A Jastrow factor for the transverse-field Ising model on an infinite stub chain

Each site has a spin ½ with Pauli matrices X, Y, Z, and a string is a product of these. H is the sum of h over all shifts of the site numbers by multiples of 3. Enclose the ground-state energy per cell, e₀, for
  (a) h = Z₁Z₂ + Z₁Z₃ + Z₃Z₄ − 5X₁ − 5X₂ − 5X₃
  (b) h = 3Z₁Z₂ + 2Z₁Z₃ + 2Z₃Z₄ − 4X₁ − 5X₂ − 3X₃
  (c) h = −Z₁Z₂ − Z₁Z₃ − Z₃Z₄ − 2X₁ − 2X₂ − 2X₃

Bounds are rounded outwards (lower ones down, upper ones up). Percentages come from the rounded numbers as printed.

(a) Call a bond broken if its ZZ term is positive, and let ψ be the product of a factor x for each broken bond. No off-diagonal element of H is positive, so the least value of Hψ/ψ is a lower bound (Barta). Flipping a spin multiplies ψ by x for each of its bonds that breaks, and by 1/x for each that heals. Divide the size of each ZZ coupling into shares for its first and second site. Then Hψ/ψ is a sum over sites of a field term, the coefficient of X times those factors, and a bond term, the shares of the broken bonds minus those of the others. Each site can be minimized separately. Take
bond | x | shares of its two sites
1–2 | 7/8 | 1/2, 1/2
1–3 | 7/8 | 1/2, 1/2
3–4 | 7/8 | 1/2, 1/2
Each line names a site's bonds, up to shifts, and gives its field term plus its bond term for every pattern, in binary order with 1 for broken (00, 01, 10, 11 for two bonds):
  site 1 (3–4, 1–2, 1–3), x = (7/8, 7/8, 7/8), shares (1/2, 1/2, 1/2): −1715/512 − 3/2, −35/8 − 1/2, −35/8 − 1/2, −40/7 + 1/2, −35/8 − 1/2, −40/7 + 1/2, −40/7 + 1/2, −2560/343 + 3/2; least −4091/686
  site 2 (1–2), x = (7/8), shares (1/2): −35/8 − 1/2, −40/7 + 1/2; least −73/14
  site 3 (1–3, 3–4), x = (7/8, 7/8), shares (1/2, 1/2): −245/64 − 1, −5, −5, −320/49 + 1; least −271/49
So e₀ ≥ −4091/686 − 73/14 − 271/49 = −5731/343 ≥ −16.7085.

For an upper bound, take the state (unnormalized, with Z = 1 on ↑), repeated every three sites:
  5|↑↑↑⟩ + 5|↑↑↓⟩ + 5|↑↓↑⟩ + 6|↑↓↓⟩ + 6|↓↑↑⟩ + 5|↓↑↓⟩ + 5|↓↓↑⟩ + 5|↓↓↓⟩ on sites 1, 2 and 3, with ⟨X₁⟩ = ⟨X₂⟩ = ⟨X₃⟩ = 110/111, ⟨Z₁⟩ = ⟨Z₃⟩ = 0, ⟨Z₁Z₂⟩ = ⟨Z₁Z₃⟩ = −11/111
A term's mean is the product of its parts' means in the blocks. This gives ⟨h⟩ = −11/111 − 11/111 − 5·(110/111) − 5·(110/111) − 5·(110/111) = −1672/111 ≤ −15.0630.

Hence −16.7085 ≤ e₀ ≤ −15.0630, a gap of 11% of the trial energy's depth below the spectrum's mean (at 0). A ring of 12 sites gives −15.151 (uncertified).

(b) Take
bond | x | shares of its two sites
1–2 | 2/3 | 1, 2
1–3 | 4/5 | 3/2, 1/2
3–4 | 4/5 | 3/4, 5/4
The site terms are
  site 1 (3–4, 1–2, 1–3), x = (4/5, 2/3, 4/5), shares (5/4, 1, 3/2): −128/75 − 15/4, −8/3 − 3/4, −96/25 − 7/4, −6 + 5/4, −8/3 − 5/4, −25/6 + 7/4, −6 + 3/4, −75/8 + 15/4; least −45/8
  site 2 (1–2), x = (2/3), shares (2): −10/3 − 2, −15/2 + 2; least −11/2
  site 3 (1–3, 3–4), x = (4/5, 4/5), shares (1/2, 3/4): −48/25 − 5/4, −3 + 1/4, −3 − 1/4, −75/16 + 5/4; least −55/16
So e₀ ≥ −45/8 − 11/2 − 55/16 = −233/16 = −14.5625.

For an upper bound, start from the state with X₁ = X₂ = X₃ = 1, repeated every three sites. With c = cos θ and s = sin θ, U = exp(iθG/2) has U†PU = cP + i·sPG if P anticommutes with G. Apply U, with all its repeats, in turn for
  G = Y₁Z₂, c₁ = 24/25, s₁ = −7/25
  G = Y₃Z₄, c₂ = 24/25, s₂ = −7/25
  G = Z₁Y₃, c₃ = 24/25, s₃ = −7/25
Only products of the fixed strings have nonzero means in the starting state, so ⟨Z₁Z₂⟩ = s₁ = −7/25, ⟨Z₁Z₃⟩ = c₂s₃ = −168/625, ⟨Z₃Z₄⟩ = s₂c₃ = −168/625, ⟨X₁⟩ = c₁c₂c₃ = 13824/15625, ⟨X₂⟩ = c₁ = 24/25, ⟨X₃⟩ = c₂c₃ = 576/625. This gives ⟨h⟩ = 3·(−7/25) + 2·(−168/625) + 2·(−168/625) − 4·(13824/15625) − 5·(24/25) − 3·(576/625) ≤ −13.0189.

Hence −14.5625 ≤ e₀ ≤ −13.0189, a gap of 12% of the trial energy's depth below the spectrum's mean (at 0). A ring of 12 sites gives −13.112.

(c) Take
bond | x | shares of its two sites
1–2 | 3/4 | 1/2, 1/2
1–3 | 4/5 | 1/2, 1/2
3–4 | 4/5 | 1/2, 1/2
The site terms are
  site 1 (3–4, 1–2, 1–3), x = (4/5, 3/4, 4/5), shares (1/2, 1/2, 1/2): −24/25 − 3/2, −3/2 − 1/2, −128/75 − 1/2, −8/3 + 1/2, −3/2 − 1/2, −75/32 + 1/2, −8/3 + 1/2, −25/6 + 3/2; least −8/3
  site 2 (1–2), x = (3/4), shares (1/2): −3/2 − 1/2, −8/3 + 1/2; least −13/6
  site 3 (1–3, 3–4), x = (4/5, 4/5), shares (1/2, 1/2): −32/25 − 1, −2, −2, −25/8 + 1; least −57/25
So e₀ ≥ −8/3 − 13/6 − 57/25 = −1067/150 ≥ −7.1134.

For an upper bound, start from the state with X₁ = X₂ = X₃ = 1, repeated every three sites. Apply U, with all its repeats, in turn for
  G = Z₃Y₄, c₁ = 24/25, s₁ = 7/25
  G = Z₁Y₂, c₂ = 24/25, s₂ = 7/25
  G = Z₁Y₃, c₃ = 24/25, s₃ = 7/25
Then ⟨Z₁Z₂⟩ = s₂ = 7/25, ⟨Z₁Z₃⟩ = c₁s₃ = 168/625, ⟨Z₃Z₄⟩ = s₁c₃ = 168/625, ⟨X₁⟩ = c₁c₂c₃ = 13824/15625, ⟨X₂⟩ = c₂ = 24/25, ⟨X₃⟩ = c₁c₃ = 576/625. This gives ⟨h⟩ = −7/25 − 168/625 − 168/625 − 2·(13824/15625) − 2·(24/25) − 2·(576/625) ≤ −6.3502.

Hence −7.1134 ≤ e₀ ≤ −6.3502, a gap of 12% of the trial energy's depth below the spectrum's mean (at 0). A ring of 12 sites gives −6.386.